Casimir bounds for Mn₁₃ as a 13-site fragment of the triangular lattice

Sites 1, 4…10, 13 are Mn²⁺ (s = 5/2); sites 2, 3, 11, 12 are Mn³⁺ (s = 2). H = Σ J Sᵢ·Sⱼ over 20 bonds (model values, cm⁻¹):
J = 20 on 2–3, 11–12
J = 3 on 4–5, 4–6, 4–7, 5–7, 5–8, 6–7, 6–9, 7–8, 7–9, 7–10, 8–10, 9–10
J = −2 on 1–2, 3–4, 3–5, 9–11, 10–11, 12–13
Bound E₀, the lowest of its 6.3×10⁹ energies, by splitting H into solvable pieces.

Bounds are rounded outwards (lower ones down, upper ones up). Gaps, the slack and its shares come from the printed numbers.

If H is a sum of pieces, E₀ is at least the sum of their lowest eigenvalues. S(A) sums the spins on the sites A, so S(A)² = Σ s(s+1) + 2Σ Sᵢ·Sⱼ. Two such spins of sizes a and b, coupled to c (written a ⊗ b → c), have S(A)·S(B) = [c(c+1) − a(a+1) − b(b+1)]/2. Images are under the 4 symmetries generated by (4 5)(6 8)(9 10) and (1 13)(2 12)(3 11)(4 9)(5 10).

Minimizing each bond, E₀ ≥ −6×2×2×(5/2) − 2×20×2×(2 + 1) − 12×3×(5/2)×(5/2 + 1) = −615. That would need S₇·S(4,5,6,8,9,10) = −6×8.75 = −52.5, below its minimum −40.

A star is a site with some of its neighbours. A linear program shares the couplings among stars:
  1.5 S₇·S(4,5,6,8,9,10) ≥ −1.5×(5/2)×(15 + 1) = −60
  1.5 S₄·S(5,6,7) ≥ −1.5×(5/2)×(15/2 + 1) = −31.875; likewise S₅·S(4,7,8), S₉·S(6,7,10) and S₁₀·S(7,8,9)
  1.5 S₆·S(4,7,9) ≥ −1.5×(5/2)×(15/2 + 1) = −31.875; likewise S₈·S(5,7,10)
  −2 S₁·S₂ ≥ −2×(5/2)×2 = −10; likewise S₁₂·S₁₃
  20 S₂·S₃ ≥ −20×2×(2 + 1) = −120; likewise S₁₁·S₁₂
  −2 S₃·S₄ ≥ −2×2×(5/2) = −10; likewise S₃·S₅, S₉·S₁₁ and S₁₀·S₁₁
Pairs in several pieces get their full J: 2×1.5 = 3 on 4–5, 4–6, 4–7, 6–7 (and pairs equivalent by symmetry). So E₀ ≥ −60 − 4×31.875 − 2×31.875 − 2×10 − 2×120 − 4×10 = −551.25. No weights do better: ⟨Sᵢ·Sⱼ⟩ = 5 on 1–2, 3–4, 3–5, 9–11, 10–11, 12–13; −6 on 2–3, 11–12; −8.125 on 4–5, 9–10; −6.875 on 4–6, 5–8, 6–9, 8–10; −6.25 on 4–7, 5–7, 7–9, 7–10; −7.5 on 6–7, 7–8 obeys all such inequalities at this energy. But it makes S(4,5,7)² = 26.25 + 2×(−8.125 − 2×6.25) = −15, below its minimum 0.75.

Adding triangles:
  0.75 S₄·S(5,6) ≥ −0.75×(5/2)×(5 + 1) = −11.25; likewise S₅·S(4,8), S₉·S(6,10) and S₁₀·S(8,9)
  0.75 S(4,5,7)² ≥ 0.75×(1/2)×(3/2) = 0.5625; likewise S(7,9,10)²
  0.75 S(4,6,7)² ≥ 0.75×(1/2)×(3/2) = 0.5625; likewise S(5,7,8)², S(6,7,9)² and S(7,8,10)²
  0.75 S₆·S(4,9) ≥ −0.75×(5/2)×(5 + 1) = −11.25; likewise S₈·S(5,10)
  −2 S₁·S₂ ≥ −2×(5/2)×2 = −10; likewise S₁₂·S₁₃
  20 S₂·S₃ ≥ −20×2×(2 + 1) = −120; likewise S₁₁·S₁₂
  −2 S₃·S₄ ≥ −2×2×(5/2) = −10; likewise S₃·S₅, S₉·S₁₁ and S₁₀·S₁₁
Pairs in several pieces get their full J: 1.5 + 2×0.75 = 3 on 4–5, 4–6; 2×1.5 = 3 on 4–7, 6–7 (and pairs equivalent by symmetry). Subtract the squares' s(s+1) terms, 13.5×8.75 = 118.125. So E₀ ≥ −4×11.25 + 2×0.5625 + 4×0.5625 − 2×11.25 − 2×10 − 2×120 − 4×10 − 118.125 = −482.25. Bicliques such as S(3,7)·S(4,5) gain nothing.

S(A)², S(B)² and S(A)·S(B) commute, so mixed pieces are solvable too, bonded or not:
  3 S₆·S(4,7,9) + 0.7 S(4,7,9)² is least at 5/2 ⊗ 9/2 → 2: 3×(−13.75) + 0.7×24.75 = −23.925 [2 images]
  −2 S₃·S(4,5) + 0.7 S(4,5)² is least at 2 ⊗ 2 → 4: −2×4 + 0.7×6 = −3.8 [2 images]
  0.8 S(4,5,7)² ≥ 0.8×(1/2)×(3/2) = 0.6; likewise S(7,9,10)²
  −2 S₁·S₂ ≥ −2×(5/2)×2 = −10; likewise S₁₂·S₁₃
  20 S₂·S₃ ≥ −20×2×(2 + 1) = −120; likewise S₁₁·S₁₂
  −1.4 S₄·S₉ ≥ −1.4×(5/2)×(5/2) = −8.75; likewise S₅·S₁₀
Pairs in several pieces get their full J: 1.6 + 1.4 = 3 on 4–5, 4–7; 1.4 − 1.4 = 0 on 4–9 (and pairs equivalent by symmetry). Subtract the squares' s(s+1) terms, 11.8×8.75 = 103.25. So E₀ ≥ −2×23.925 − 2×3.8 + 2×0.6 − 2×10 − 2×120 − 2×8.75 − 103.25 = −435.

Any state's mean energy bounds E₀ from above. A collinear state with 3, 4, 5, 9, 10, 11 down frustrates 4–5, 6–7, 7–8, 9–10 and gives −2×80 − 8×18.75 − 6×10 + 4×18.75 = −295. In a coupled state Sᵢ acts as gᵢS(A) (projection theorem), with g = 1 at first. Joining A to B adds the energy K times the product S(A)·S(B), where K = Σ J gᵢgⱼ over the bonds between them:
  Align S(4,8,9) to 15/2: g = 1/3.
  Align S(5,6,10) to 15/2: g = 1/3.
  S₁ with S₁₃, 5/2 ⊗ 5/2 → 0: product (0 − 8.75 − 8.75)/2 = −8.75, K = 0, energy 0.
  S₁₁ with S₁₂, 2 ⊗ 2 → 0: product (0 − 6 − 6)/2 = −6, K = 20, energy −120.
  S₂ with S₃, 2 ⊗ 2 → 0: product (0 − 6 − 6)/2 = −6, K = 20, energy −120.
  S(4,8,9) with S(5,6,10), 15/2 ⊗ 15/2 → 3: product (12 − 63.75 − 63.75)/2 = −57.75, K = 6×3×(1/3)×(1/3) = 2, energy −115.5; g scales by 1/2 and 1/2.
  S(4,5,6,8,9,10) with S₇, 3 ⊗ 5/2 → 1/2: product (0.75 − 12 − 8.75)/2 = −10, K = 6×3×(1/6) = 3, energy −30.
So E₀ ≤ −2×120 − 115.5 − 30 = −385.5, with S = 1/2 carried by S(4…10).

method | certified E₀ | relative gap to −400.97
20 bonds | ≥ −615.00 | 53%
+ 119 stars | ≥ −551.25 | 37%
+ 8 triangles | ≥ −482.25 | 20%
+ 8 bicliques | ≥ −482.25 | 20%
12 pieces as above | ≥ −435.00 | 8.5%
best mixed pieces found on pairs, ≤ 6 connected sites, stars or bicliques (0.3 s) | ≥ −431.90 | 7.7%
SDP, ⟨O†O⟩ ≥ 0 for O linear in the spins (29 moments, <0.1 s) | ≥ −467.67 | 17%
SDP, O quadratic (913 moments, 1 s) | ≥ −403.38 | 0.60%
collinear | ≤ −295.00 | 26%
coupled | ≤ −385.50 | 3.9%
matrix-product state (80 multiplets kept, S = 7/2, 8 s) | ≤ −400.97 | 0

Uncertified ⟨Sᵢ·Sⱼ⟩, averaged over images, in the matrix-product state (coupled state in brackets): 3.23 (0.00) on 1–2, −5.79 (−6.00) on 2–3, 1.17 (0.00) on 3–4, −5.28 (−6.42) on 4–5, −6.51 (−6.42) on 4–6, −2.64 (−1.67) on 4–7, −0.93 (−1.67) on 6–7. The last split's slack, −400.97 + 435 = 34.03, divides among its pieces by how far their means in that state (from unrounded correlations) exceed their minima:
piece | mean | minimum | share with images
20 S₂·S₃ | −115.85 | −120 | 24%
−2 S₃·S(4,5) + 0.7 S(4,5)² | 0.17 | −3.8 | 23%
−2 S₁·S₂ | −6.46 | −10 | 21%
0.8 S(4,5,7)² | 4.1 | 0.6 | 21%
3 S₆·S(4,7,9) + 0.7 S(4,7,9)² | −22.45 | −23.925 | 9%
−1.4 S₄·S₉ | −8.39 | −8.75 | 2%